Is the CCSD density matrix that of any state? Disiloxane (H₃SiOSiH₃) with Si–O at 2.8 Å, (4e, 4o)

The model geometry is D3d, with these bond lengths in Å: each Si–O 1.62; Si1–H1, Si1–H2, Si1–H3, Si2–H4, Si2–H5, Si2–H6 1.46. Angles: Si1–O–Si2 180°, H1–Si1–O 107°. Dihedrals: H1–Si1–Si2–H4 60°, H3–Si1–Si2–H4 180°. From there Si1–O and Si2–O are set to 2.8 Å, the pieces moving rigidly. H is the Coulomb Hamiltonian of 4 electrons in the 4 natural orbitals of a ¹Ag CASSCF/6-31G solution, with 19 inner orbitals (7 ag, 2 bg, 3 au, 7 bu) kept full. This finite model is defined by its integrals in double precision, and its lower bounds say nothing about the continuum.

Orbitals (C2h labels; main atomic weights):
1 (ag): O 2s
2 (bu): σ(Si–O); Si 3p 55%, O 2p 35%
3 (ag): nonbonding; Si 3p 81%, Si 3s 12%
4 (bu): σ*(Si–O); O 2p 64%, Si 3p 28%

The determinant Φ with occupations |2200⟩ lies at −655.7775 hartree. E is H's lowest singlet eigenvalue, in millihartree (mEh) from there, and −E will be called the correlation energy. Which positivity conditions do the CCSD moments break, and does that take the CCSD energy below E?

Energy bounds are rounded outwards (lower ones down, upper ones up), and the Hartree–Fock, MP2, CCSD and CCSD(T) energies towards E. The bounds' gaps, and the percentages that follow, come from the printed numbers, and are rounded up where marked ≤.

⟨H⟩ is linear in the one- and two-electron density matrices (the moments), so its minimum under conditions that every state obeys is a lower bound, here certified in interval arithmetic. The minimizing moments are called the optimum. With annihilators a, occupations n = a†a and their total N, ⟨B†B⟩ ≥ 0 for any linear combination B of monomials aa (D), a†a† (Q) or a†a (G). For aaa (T1) or a†aa (T2), the three-electron terms cancel in ⟨B†B + BB†⟩ ≥ 0. The moments are spin-invariant, and obey the sum rules ⟨X(N − 4)⟩ = ⟨XS_z⟩ = 0 for X = 1 or a†a.

Full CI (12 ¹Ag functions) gives a state Ψ with the leading weights |2200⟩ 0.853, |2020⟩ 0.113, |2002⟩ 0.024, |1111⟩ 0.0051, |0202⟩ 0.0036, |0022⟩ 0.00070. Ψ proves E ≤ −68.304 and is numerically exact, so a lower bound's gap to that is its own slack. MP2, CCSD (iterated from the CISD amplitudes) and CCSD(T) are floating-point values for the same H, on the restricted Hartree–Fock solution that Φ relaxes to. Its HOMO–LUMO gap is 0.23 hartree. In mEh from Φ, it lies at −0.308, MP2 at −46.198, CCSD at −67.342 and CCSD(T) at −67.930.

The CCSD moments are symmetrized matrix elements between its left (Λ) and right states. They obey the sum rules and give its energy, but since the two states differ, squares need not be positive. Like the optima, they are uncertified. In this selection, n with no arrow counts both spins.
rounded mean of | Ψ | CCSD | DQG+T1+T2 | DQG
n₁ | 1.985 | 1.987 | 1.985 | 1.981
n₂ | 1.719 | 1.732 | 1.719 | 1.711
n₃ | 0.233 | 0.219 | 0.233 | 0.245
n₄ | 0.063 | 0.063 | 0.063 | 0.063
a†₃↑a†₃↓a₂↓a₂↑ | −0.312 | −0.303 | −0.312 | −0.318
a†₄↑a†₄↓a₂↓a₂↑ | −0.144 | −0.146 | −0.144 | −0.140
a†₄↑a†₄↓a₁↓a₁↑ | −0.064 | −0.062 | −0.064 | −0.078

An eigenvalue is the least value of a condition's mean square over B with coefficients of norm 1. For the CCSD moments:
condition | eigenvalue | its operator B
D | −0.00012 | 0.90 a₃↓a₃↑ − 0.35 a₄↓a₄↑ + 0.26 a₂↓a₂↑ + …
Q | −0.00015 | 0.99 a†₁↑a†₁↓ + …
G | −0.00015 | 0.65 a†₁↑a₄↑ − 0.65 a†₁↓a₄↓ + 0.27 a†₂↑a₃↑ − 0.27 a†₂↓a₃↓ + …
T1 | −0.00007 | 0.85 a₄↑a₂↓a₂↑ − 0.36 a₄↑a₁↓a₁↑ + 0.31 a₄↑a₃↓a₃↑ − 0.13 a₄↑a₃↓a₁↑ + 0.13 a₄↑a₃↑a₁↓ + …
T2 | −0.00031 | 0.46 n₃↑a₂↑ + 0.44 n₃↓a₂↑ − 0.36 a†₂↓a₃↓a₃↑ + 0.35 n₄↓a₂↑ + 0.27 n₄↑a₂↑ + …

CCSD violates D, for example on orbitals 2 [σ(Si–O)] and 3 [nonbonding]. Take B₁ = a₂↓a₂↑ and B₂ = a₃↓a₃↑.
rounded mean of | Ψ | CCSD
B₁†B₁ = n₂↑n₂↓ | 0.85666 | 0.86294
B₂†B₂ = n₃↑n₃↓ | 0.11387 | 0.10645
B₁†B₂ = a†₂↑a†₂↓a₃↓a₃↑ | −0.31162 | −0.30316
In the last column the cross term's size exceeds the Cauchy–Schwarz limit √(0.86294×0.10645) = 0.30308. For B = 6B₁ + 17B₂, ⟨B†B⟩ = 36×0.86294 + 289×0.10645 − 204×0.30316 = −0.01475, against 0.17771 in Ψ.

CCSD violates Q, for example on orbitals 1 [O 2s] and 4 [σ*(Si–O)]. Take B₁ = a†₄↑a†₄↓ and B₂ = a†₁↑a†₁↓.
rounded mean of | Ψ | CCSD
B₁†B₁ = (1−n₄↑)(1−n₄↓) = 1 − n₄↑ − n₄↓ + n₄↑n₄↓ | 0.96578 | 0.96549
B₂†B₂ = (1−n₁↑)(1−n₁↓) = 1 − n₁↑ − n₁↓ + n₁↑n₁↓ | 0.00475 | 0.00390
B₁†B₂ = a₄↓a₄↑a†₁↑a†₁↓ = a†₁↑a†₁↓a₄↓a₄↑ | −0.06402 | −0.06171
In the last column the cross term's size exceeds the Cauchy–Schwarz limit √(0.96549×0.00390) = 0.06136. For B = B₁ + 15B₂, ⟨B†B⟩ = 0.96549 + 225×0.00390 − 30×0.06171 = −0.00831, against 0.11393 in Ψ.

CCSD violates G, for example on orbitals 1 [O 2s], 2 [σ(Si–O)], 3 [nonbonding] and 4 [σ*(Si–O)]. Take B₁ = a†₄↑a₁↓, B₂ = a†₂↑a₃↓ and B₃ = a†₁↑a₄↓.
rounded mean of | Ψ | CCSD
B₁†B₁ = n₁↓(1−n₄↑) = n₁↓ − n₁↓n₄↑ | 0.96727 | 0.96723
B₂†B₂ = (1−n₂↑)n₃↓ = n₃↓ − n₂↑n₃↓ | 0.11521 | 0.10819
B₃†B₃ = (1−n₁↑)n₄↓ = n₄↓ − n₁↑n₄↓ | 0.00609 | 0.00564
B₁†B₂ = a†₁↓a₄↑a†₂↑a₃↓ = −a†₁↓a†₂↑a₄↑a₃↓ | −0.03740 | −0.03922
B₁†B₃ = a†₁↓a₄↑a†₁↑a₄↓ = −a†₁↑a†₁↓a₄↓a₄↑ | 0.06402 | 0.06171
B₂†B₃ = a†₃↓a₂↑a†₁↑a₄↓ = −a†₁↑a†₃↓a₄↓a₂↑ | −0.01557 | −0.01624
For B = B₁ − 2B₂ − 16B₃, the last column gives ⟨B†B⟩ = 0.96723 + 4×0.10819 + 256×0.00564 + 4×0.03922 − 32×0.06171 − 64×0.01624 = −0.01337, against 0.09163 in Ψ.

CCSD violates T1, for example on orbitals 1 [O 2s], 2 [σ(Si–O)], 3 [nonbonding] and 4 [σ*(Si–O)]. Take B₁ = a₄↑a₃↓a₃↑, B₂ = a₄↑a₂↓a₂↑ and B₃ = a₄↑a₁↓a₁↑ (braces are anticommutators).
rounded mean of | Ψ | CCSD
{B₁†, B₁} = n₃↑n₃↓n₄↑ + (1−n₃↑)(1−n₃↓)(1−n₄↑) = 1 − n₃↑ − n₃↓ − n₄↑ + n₃↑n₃↓ + n₃↑n₄↑ + n₃↓n₄↑ | 0.85394 | 0.85903
{B₂†, B₂} = n₂↑n₂↓n₄↑ + (1−n₂↑)(1−n₂↓)(1−n₄↑) | 0.11625 | 0.11034
{B₃†, B₃} = n₁↑n₁↓n₄↑ + (1−n₁↑)(1−n₁↓)(1−n₄↑) | 0.02454 | 0.02498
{B₁†, B₂} = [n₄↑ + (1−n₄↑)]a†₃↑a†₃↓a₂↓a₂↑ = a†₃↑a†₃↓a₂↓a₂↑ | −0.31162 | −0.30316
{B₁†, B₃} = [n₄↑ + (1−n₄↑)]a†₃↑a†₃↓a₁↓a₁↑ = a†₃↑a†₃↓a₁↓a₁↑ | 0.00326 | 0.00010
{B₂†, B₃} = [n₄↑ + (1−n₄↑)]a†₂↑a†₂↓a₁↓a₁↑ = a†₂↑a†₂↓a₁↓a₁↑ | 0.00661 | 0.00923
For B = 5B₁ + 14B₂ − 5B₃, the last column gives ⟨B†B + BB†⟩ = 25×0.85903 + 196×0.11034 + 25×0.02498 − 140×0.30316 − 50×0.00010 − 140×0.00923 = −0.01271, against 0.03180 in Ψ.

The lower bounds L are:
conditions | L | gap over −E | seconds
DQ | −104.698 | 53% | 0.02
DQG | −70.300 | 2.9% | 0.03
DQG+T1 | −68.318 | 0.020% | 0.03
DQG+T1+T2 | −68.306 | ≤ 0.0030% | 0.07
Each comes with an identity ⟨H⟩ − L = a sum of squares, which holds for any moments that obey the sum rules. Split by condition, the certificates found give, in mEh:
certificate | moments | D | Q | G | T1 | T2 | rounding | ⟨H⟩ − L
DQ | Ψ | 18.246 | 18.146 | – | – | – | 0.002 | 36.394
DQ | CCSD | 18.635 | 18.721 | – | – | – | 0.000 | 37.356
DQG | Ψ | 0.740 | 0.446 | 0.808 | – | – | 0.002 | 1.996
DQG | CCSD | 0.889 | 1.092 | 0.976 | – | – | 0.001 | 2.958
DQG+T1 | Ψ | 0.002 | 0.003 | 0.007 | 0.000 | – | 0.002 | 0.014
DQG+T1 | CCSD | 0.126 | 0.501 | 0.190 | 0.160 | – | −0.001 | 0.976
DQG+T1+T2 | Ψ | 0.000 | 0.000 | 0.000 | 0.000 | 0.000 | 0.002 | 0.002
DQG+T1+T2 | CCSD | 0.046 | 0.398 | 0.000 | 0.004 | 0.515 | 0.001 | 0.964

CCSD is at least 0.962 mEh above E (about 1.4% of −E), although no state has its moments. CCSD(T) is at least 0.374 mEh above E (about 0.55% of −E). MP2 is at least 22.106 mEh above E (about 32% of −E).